A waveguide of width 4 with two bulges

x | 0 | 4 | 8 | 11 | 13 | 19 | 23 | 26 | 28 | 30
ceiling | 4 | 8 | 7 | 3 | 5 | 0 | 0 | −3 | −2 | −1
floor | 0 | 1 | 1 | 0 | −1 | −3 | −4 | −5 | −4 | −5

Two hard walls run straight between these heights, and level beyond them. Bound the eigenvalues λₙ of −∇² below the continuum.

Bounds are rounded outwards (lower ones down, upper ones up), and all levels with the potential V are rounded down. Gaps and percentages come from the printed numbers, and those over 300% keep two significant digits.

The continuum's edge is π²/16 = 0.6168503. A cross-section of width w costs at least V = π²/w², so the lowest level of −f″ + Vf is a lower bound. Trial states f(x) times the local transverse ground state instead see W = V + (π²(a² + ab + b²)/3 + (a − b)²/4)/w², where a and b are the floor's and ceiling's slopes. So every level of −f″ + Wf is an upper bound (Born–Huang).

x | w | a, b | Ww²
0 to 4 | 4 to 7 | 1/4, 1 | 23π²/16 + 9/64 = 14.33
4 to 8 | 7 to 6 | 0, −1/4 | 49π²/48 + 1/64 = 10.09
8 to 11 | 6 to 3 | −1/3, −4/3 | 16π²/9 + 1/4 = 17.80
11 to 13 | 3 to 6 | −1/2, 1 | 5π²/4 + 9/16 = 12.90
13 to 19 | 6 to 3 | −1/3, −5/6 | 49π²/36 + 1/16 = 13.50
19 to 23 | 3 to 4 | −1/4, 0 | 49π²/48 + 1/64 = 10.09
23 to 26 | 4 to 2 | −1/3, −1 | 40π²/27 + 1/9 = 14.73
26 to 28 | 2 | 1/2, 1/2 | 5π²/4 = 12.34
28 to 30 | 2 to 4 | −1/2, 1/2 | 13π²/12 + 1/4 = 10.94

At the energy edge − κ², the solution that decays on the left starts with f′/f = κ. By Sturm, a level lies lower exactly if f has a node or ends with f′/f < −κ. In unit steps, integrate with each step's least V at κ = 0.57, and with its largest W at κ = 0.46. The integration carries unrounded values.

to x | w there | least V | f′/f | largest W | f′/f
1 | 19/4 | 0.437 | 0.459 | 0.896 | 0.632
2 | 11/2 | 0.326 | 0.339 | 0.635 | 0.533
3 | 25/4 | 0.253 | 0.223 | 0.474 | 0.394
4 | 7 | 0.201 | 0.105 | 0.367 | 0.254
5 | 27/4 | 0.201 | 0.011 | 0.221 | 0.046
6 | 13/2 | 0.217 | −0.066 | 0.239 | −0.125
7 | 25/4 | 0.234 | −0.134 | 0.258 | −0.321
8 | 6 | 0.253 | −0.202 | 0.280 | −0.680
9 | 5 | 0.274 | −0.275 | 0.712 | −1.050
10 | 4 | 0.395 | −0.240 | 1.112 | −3.313
11 | 3 | 0.617 | 0.069 | 1.977 | node
12 | 9/2 | 0.487 | 0.237 | 1.433 | –
13 | 6 | 0.274 | 0.177 | 0.637 | –
14 | 11/2 | 0.274 | 0.135 | 0.446 | –
15 | 5 | 0.326 | 0.149 | 0.540 | –
16 | 9/2 | 0.395 | 0.217 | 0.666 | –
17 | 4 | 0.487 | 0.333 | 0.844 | –
18 | 7/2 | 0.617 | 0.482 | 1.102 | –
19 | 3 | 0.806 | 0.653 | 1.500 | –
20 | 13/4 | 0.934 | 0.769 | 1.121 | –
21 | 7/2 | 0.806 | 0.729 | 0.955 | –
22 | 15/4 | 0.702 | 0.664 | 0.824 | –
23 | 4 | 0.617 | 0.598 | 0.718 | –
24 | 10/3 | 0.617 | 0.579 | 1.326 | –
25 | 8/3 | 0.888 | 0.726 | 2.072 | –
26 | 2 | 1.388 | 1.001 | 3.683 | –
27 | 2 | 2.467 | 1.446 | 3.084 | –
28 | 2 | 2.467 | 1.473 | 3.084 | –
29 | 3 | 1.097 | 0.973 | 2.736 | –
30 | 4 | 0.617 | 0.674 | 1.216 | –

The first ends above −0.57 with no node, so no level is below 0.2919. The second has a node, so λ₁ ≤ 0.4053. These and finer steps give these levels, where with V only the first is a bound:

step | levels with V | with W
1 | 0.2976, 0.4341, 0.5244 | 0.4035
1/4 | 0.3137, 0.4840, 0.5509 | 0.3815
1/32 | 0.3187, 0.4998, 0.5595 | 0.3759

Cutting off a lead 1.5 widths down with a Robin wall of coefficient κ leaves a tail that costs at least its threshold minus κ². So λₙ is at least the smaller of that and the cut region's n-th level, which finite elements bound by Lehmann–Goerisch. The same functions, with tails that decay at the rate κ, give upper bounds. Binding is the edge minus the upper bound.

n | κ | lower | upper | binding/edge | gap/binding
1 | 0.5052 | 0.361556 | 0.361557 | 41.4% | 0.00039%
2 | 0.07905 | 0.610586 | 0.610598 | 1.01% | 0.19%

Neumann cuts at x = 0 and 30 leave level 3 at or above 0.6250, so exactly two levels lie below the edge. Of the binding energies of the first two, in steps of 1/32, V gives 117% and 1900%, and W gives 94% and nothing. The stepped V also has one spurious level.